Closed-walk bounds for the Γ-matrix Kitaev model on a bond-depleted pyrochlore lattice, K = (3, 1, 2)

Spins 3/2, each with five anticommuting Hermitian matrices Γ that square to 1, sit on an infinite pyrochlore lattice with 1/3 of its bonds removed. Its 3D cell has eight sites (A1 to A4, B1 to B4), and A2(1,0,0) is A2 shifted by (1,0,0) cells. Each cell's 16 bonds form three symmetry classes:
class 1, K₁ = 3: A1–A2, A1–A2(1,0,0), A3–A4, A3–A4(1,0,0) (making chains)
class 2, K₂ = 1: A1–B2, A1–B3, A2–B1, A2–B4(−1,1,0), A3–B1(1,0,−1), A3–B4, A4–B2, A4–B3(0,−1,−1) (making chains)
class 3, K₃ = 2: B1–B3, B1–B3(0,−1,0), B2–B4, B2–B4(0,1,0) (making chains)
A site uses a different Γ for each of its bonds in H = Σ K ΓᵢΓⱼ. Bound the ground-state energy per site, e, without assuming a flux sector.

Bounds are rounded outwards (lower ones down, upper ones up). Gaps come from the printed bounds.

Kitaev's mapping turns H into free Majorana fermions with conserved bond signs uᵢⱼ = −uⱼᵢ = ±1. For the best signs, e = −⟨|ε|⟩/2, averaged over the eigenvalues ε of Mᵢⱼ = iKuᵢⱼ. Row sums show |ε| ≤ 8. The moments μₙ = ⟨εⁿ⟩ count closed walks, and odd loops cancel against their reverses. Let w₁ be the mean product of iu around these loops, from −1 (π flux) to 1:
w₁: A1–A2–B1–B3, four squares a cell
With ΣK² = 20 at A1 and 10 at B1,
  μ₂ = 15
  μ₄ = 401 + 24w₁
  μ₆ = 12930 + 1620w₁
  μ₈ = 454953 + 84720w₁ + 3752v
where −1 ≤ v ≤ 1 averages the 40 further loops a cell that 8 steps can trace.

Cauchy–Schwarz gives e ≥ −√μ₂/2 ≥ −1.9365. An even polynomial that touches t = |ε| from above at 5/2 and 11/2 uses more:
  940775 + 242124t² − 5552t⁴ + 64t⁶ − 901120t = (2t − 5)²(2t − 11)²(311 + 64t + 4t²) ≥ 0.
Averaging gives 901120⟨|ε|⟩ ≤ 3173803 − 29568w₁, which is at most 3203371, at w₁ = −1. So e ≥ −3203371/1802240 > −1.7775.

For a trial sector, take u = 1 along each bond as listed, but −1 on A1–B2, A3–B1(1,0,−1), B1–B3(0,−1,0), A1(0,0,1)–A2(1,0,1), A3(0,0,1)–A4(0,0,1) and A3(0,0,1)–B4(0,0,1), repeated by (1,0,0), (0,1,1) and (0,1,−1). Then w₁ = −1, and this sector has μ₄ = 377 and μ₆ = 11310. Hölder's inequality gives e ≤ −√(μ₂³/μ₄)/2 ≤ −1.4960, and polynomials under |ε| of degree 8, 12 and 32 give −1.6388, −1.6751 and −1.7081. An uncertified band sum is −1.7151.

Any even polynomial above |ε| on [0, 8] bounds e from below once every loop is given its worst flux. A linear program picks one of each degree, and Sturm's theorem checks it. The last two columns describe the uncertified optimum, and like the gap they use the loop relations.
degree | loop types | e ≥ | with loop relations | relative gap to −1.7081 | touches at t | w₁
2 | 0 | −1.9365 | −1.9365 | 13% | 3.9 | –
4 | 1 | −1.8602 | −1.8602 | 8.9% | 3.4, 8.0 | −1
6 | 1 | −1.7769 | −1.7769 | 4.0% | 2.4, 5.6 | −1
8 | 9 | −1.7694 | −1.7664 | 3.4% | 2.2, 5.4, 8.0 | −1
10 | 34 | −1.7501 | −1.7418 | 2.0% | 1.6, 4.2, 6.0 | −1
12 | 146 | −1.7497 | −1.7386 | 1.8% | 1.5, 4.0, 6.0, 8.0 | −1
The 3432 loop relations at degree 12 are among the linear inequalities that follow when two loops' signs fix that of a third.

The best lower bound is the table's entry for degree 12 with loop relations, from a separate polynomial that isn't printed. So −1.7386 ≤ e ≤ −1.7081. At degree 12 with the loop relations, w₁ ≥ 0.58 would force e ≥ −1.7080, so over 21% of those squares have π flux. The 0.0305 between the bounds is too wide for this energy argument to fix the sign of w₁.